Quantum Max Cut on a graph with 7 vertices and 12 edges

On 7 qubits, hᵢⱼ = (1 − SWAPᵢⱼ)/2 projects on a singlet. Bound the top eigenvalue λ of Σ hᵢⱼ over the 12 edges 1–2, 1–5, 2–3, 2–5, 2–6, 3–4, 3–5, 4–5, 4–7, 5–6, 5–7, 6–7.

Bounds are rounded outwards (lower ones down, upper ones up). Percentages come from the printed bounds, and the share of λ that the matching achieves is rounded down.

Any state's score bounds λ from below. A maximum cut, {1,3,6,7} | {2,4,5}, misses 2–5, 4–5, 6–7, and scores 9/2 as a product state. Singlets on the matching 2–6, 3–5, 4–7 leave 1/4 on the other edges, and score 3 + 9/4 = 5.25.

From above, a star of d edges has Σh ≤ (d+1)/2, so the positive parts of 2⟨h⟩ − 1 form a fractional matching. Its dual, yᵢ + yⱼ ≥ 1 with y = 1/2 on every vertex, gives λ ≤ (12 + 3.5)/2 = 7.75.

Squares of Hermitian operators are nonnegative, and expand by h² = h and {hᵢⱼ, hᵢₖ} = (hᵢⱼ + hᵢₖ − hⱼₖ)/2. Images are under (3 6)(4 7).
  (2 − (h₁₂ + h₂₃ + h₂₅ + h₂₆))² = 4 − 1.5(h₁₂ + h₂₃ + h₂₅ + h₂₆) − 0.5(h₁₃ + h₁₅ + h₁₆ + h₃₅ + h₃₆ + h₅₆), weight 28
  (2 − (h₂₃ + h₃₄ + h₃₅))² = 4 − 2(h₂₃ + h₃₄ + h₃₅) − 0.5(h₂₄ + h₂₅ + h₄₅), weight 9, 2 images
  (5 − 3(h₃₄ + h₄₇) − 2h₄₅)² = 25 − 13.5(h₃₄ + h₄₇) − 10h₄₅ − 3(h₃₅ + h₅₇) − 4.5h₃₇, weight 2, 2 images
  (5 − 3h₁₅ − (h₃₅ + h₅₆) − 2(h₄₅ + h₅₇))² = 25 − 12h₁₅ − 5(h₃₅ + h₅₆) − 9(h₄₅ + h₅₇) − 1.5(h₁₃ + h₁₆) − 3(h₁₄ + h₁₇) − (h₃₄ + h₃₇ + h₄₆ + h₆₇) − 0.5h₃₆ − 2h₄₇, weight 2
  (3 − 2(h₁₂ + h₁₅ + h₂₅))² = 9 − 6(h₁₂ + h₁₅ + h₂₅), weight 3
  (3 − 2(h₃₄ + h₃₅ + h₄₅))² = 9 − 6(h₃₄ + h₃₅ + h₄₅), weight 2, 2 images
The weighted sum is ≥ 0, with constant 28×4 + 2×9×4 + 2×2×25 + 2×25 + 3×9 + 2×2×9 = 397. Dropping non-edges, each coefficient of −h should reach 60:
  1–2: 28×1.5 + 3×6 = 60
  1–5: 28×0.5 + 2×12 + 3×6 = 56, short by 4
  2–3, 2–6: 28×1.5 + 9×2 = 60
  2–5: 28×1.5 + 2×9×0.5 + 3×6 = 69
  3–4, 6–7: 9×2 + 2×13.5 + 2×1 + 2×6 = 59, short by 1 each
  3–5, 5–6: 28×0.5 + 9×2 + 2×3 + 2×5 + 2×6 = 60
  4–5, 5–7: 9×0.5 + 2×10 + 2×3 + 2×9 + 2×6 = 60.5
  4–7: 2×2×13.5 + 2×2 = 58, short by 2
Since h ≤ 1, λ ≤ (397 + 8)/60 = 6.75.

Diagonalization certifies 6.13412 ≤ λ ≤ 6.13413. Measured from the lower end, the stars are 26% off and these squares 10%. At level k of a hierarchy, a semidefinite program finds the best sum of squares of degree-k polynomials in Paulis or swaps:
  Pauli level 1 (13 moments): λ ≤ 7.8577, 28% off
  swap level 1 (70 moments): λ ≤ 6.2032, 1.1% off
  Pauli level 2 (70 moments): λ ≤ 6.1527, 0.30% off
  swap level 2 (127 moments, 0.7 s): λ ≤ 6.13413, <0.001% off

Uncertified ⟨h⟩ at swap level 1 (in brackets, the top eigenstate), for one edge of each symmetry class: 0.72 (0.70) on 1–2, 0.68 (0.65) on 1–5, 0.60 (0.63) on 2–3, 0.04 (0.003) on 2–5, 0.55 (0.38) on 3–4, 0.55 (0.64) on 3–5, 0.30 (0.28) on 4–5, 0.78 (0.93) on 4–7. The relaxation puts 7.671 on the 21 pairs within {1…7}, where a total spin ≥ 1/2 allows (7 − 1)(7 + 3)/8 = 7.5. That constraint alone gives 6.1659, closing 54% of the gap.

Total spin 7/2 scores 0. For each lower total spin S, the top eigenvalue, and its bound from swap level 1 with ⟨hS²⟩ = S(S+1)⟨h⟩ imposed:
  S = 5/2, irrep [6,1], dimension 7 − 1 = 6: 3.5; bound 3.501
  S = 3/2, irrep [5,2], dimension 21 − 7 = 14: x/2 ≈ 5.151, where x² − 17x + 69 = 0; bound 5.152
  S = 1/2, irrep [4,3], dimension 35 − 21 = 14: x/2 ≈ 6.134, where x⁴ − 37x³ + 505x² − 3014x + 6636 = 0; bound 6.151
Only S = 1/2 has a bound reaching λ.

By the printed squares alone, the matching achieves 5.25/6.75 ≥ 77.7% of λ.